An electron and a repulsive charge in a spherical cavity: hypervirial bounds

In effective atomic units, H = −½∇² + 1/r acts in the 3D continuum region r < 2, with ψ = 0 at r = 2. Use moments of the density to locate E, the second level with ℓ = 0, and its force on the wall at r = R = 2, meaning −∂E/∂R at fixed potential. Levels are counted within that sector.

Bounds, including intermediate ones, are rounded outwards (lower ones down, upper ones up). Gaps come from the printed numbers.

With r = 2x and e = 8E, u = r × (radial function) obeys −u″ + Qu = eu, where Q = 4/x. Let ∫u² dx = 1 and w = u′(1)². For g(0) = 0, the commutator with g∂ + ∂g gives ⟨Dg⟩ = g(1)w, where Dg = ½g‴ + 2(e − Q)g′ − Q′g. So
  g = x: w = 2e − 4⟨1/x⟩
  g = x²: w = 4e⟨x⟩ − 12
  g = x³: w = 6e⟨x²⟩ + 3 − 20⟨x⟩
  g = x⁴: w = 8e⟨x³⟩ + 12⟨x⟩ − 28⟨x²⟩
  g = x⁵: w = 10e⟨x⁴⟩ + 30⟨x²⟩ − 36⟨x³⟩
  g = x⁶: w = 12e⟨x⁵⟩ + 60⟨x³⟩ − 44⟨x⁴⟩
  g = x⁷: w = 14e⟨x⁶⟩ + 105⟨x⁴⟩ − 52⟨x⁵⟩
  g = x⁸: w = 16e⟨x⁷⟩ + 168⟨x⁵⟩ − 60⟨x⁶⟩
If Dg > 0 inside and g(1) ≤ 0, the two sides have opposite signs, so no level has that e. Dg is linear in e, so checking two energies excludes all between. The windows below are placed knowing the levels, from local-energy bounds.

g = −x − 4x² − 49x³ + 347x⁴ − 680x⁵ + 540x⁶ − 153x⁷ has g(1) = 0 and
  x·Dg = e(−2x − 16x² − 294x³ + 2776x⁴ − 6800x⁵ + 6480x⁶ − 2142x⁷) + 4 − 99x + 5144x² − 30116x³ + 56880x⁴ − 39825x⁵ + 7956x⁶.
At e = 29 that is 4 − 157x + 4680x² − 38642x³ + 137384x⁴ − 237025x⁵ + 195876x⁶ − 62118x⁷, which stays above 0.8 on 0 < x < 1, coming closest near x = 0.30.
At e = 31 that is 4 − 161x + 4648x² − 39230x³ + 142936x⁴ − 250625x⁵ + 208836x⁶ − 66402x⁷, which stays above 1 on 0 < x < 1, coming closest near x = 0.28.
This excludes 29 ≤ e ≤ 31.

g = −3x² + 3x³ − 58x⁴ + 493x⁵ − 1363x⁶ + 1724x⁷ − 1039x⁸ + 243x⁹ has g(1) = 0 and
  x·Dg = e(−12x² + 18x³ − 464x⁴ + 4930x⁵ − 16356x⁶ + 24136x⁷ − 16624x⁸ + 4374x⁹) + 45x − 756x² + 16414x³ − 99528x⁴ + 240992x⁵ − 264200x⁶ + 123576x⁷ − 16524x⁸.
At e = 37 that is 45x − 1200x² + 17080x³ − 116696x⁴ + 423402x⁵ − 869372x⁶ + 1016608x⁷ − 631612x⁸ + 161838x⁹, which stays above 0.38x on 0 < x < 1, coming closest near x = 0.35.
At e = 42 that is 45x − 1260x² + 17170x³ − 119016x⁴ + 448052x⁵ − 951152x⁶ + 1137288x⁷ − 714732x⁸ + 183708x⁹, which stays above 0.7x on 0 < x < 1, coming closest near x = 0.72.
This excludes 37 ≤ e ≤ 42.

Local-energy bounds show that the second level is the only one between e = 42 and 77, with the next Δ ≈ 51.1 higher. For each degree of g, linear programs extend chains of excluded windows inwards from those two values until the steps become small, each aimed part of the way to the known level and checked exactly. On what is left, any g with g(1) = 1 puts w between the extremes of Dg.
degree | new windows | e ≥ | e ≤ | gap/Δ | w ≥ | w ≤ | seconds
4 | 0 | 42 | 77 | 0.68 | – | – | 0.05
6 | 0 | 42 | 77 | 0.68 | – | – | 0.06
8 | 0 | 42 | 77 | 0.68 | – | – | 0.08
10 | 1 | 44 | 77 | 0.65 | – | – | 0.1
12 | 15 | 47.8 | 52.0 | 0.082 | 77 | 93 | 0.5
14 | 15 | 50.0 | 51.6 | 0.031 | 85.8 | 91.7 | 0.7
16 | 15 | 50.64 | 51.50 | 0.017 | 88.1 | 91.6 | 0.8
The best of these give 6.33 ≤ E ≤ 6.44, and the force w/(2R³) = w/16 lies between 5.50 and 5.73.

The eigenfunction has e ≈ 51.47, ⟨1/x⟩ ≈ 2.883, ⟨x⟩ ≈ 0.5023 and ⟨x²⟩ ≈ 0.3188 (uncertified), so the first relation reads w ≈ 102.94 − 11.53 ≈ 91.4.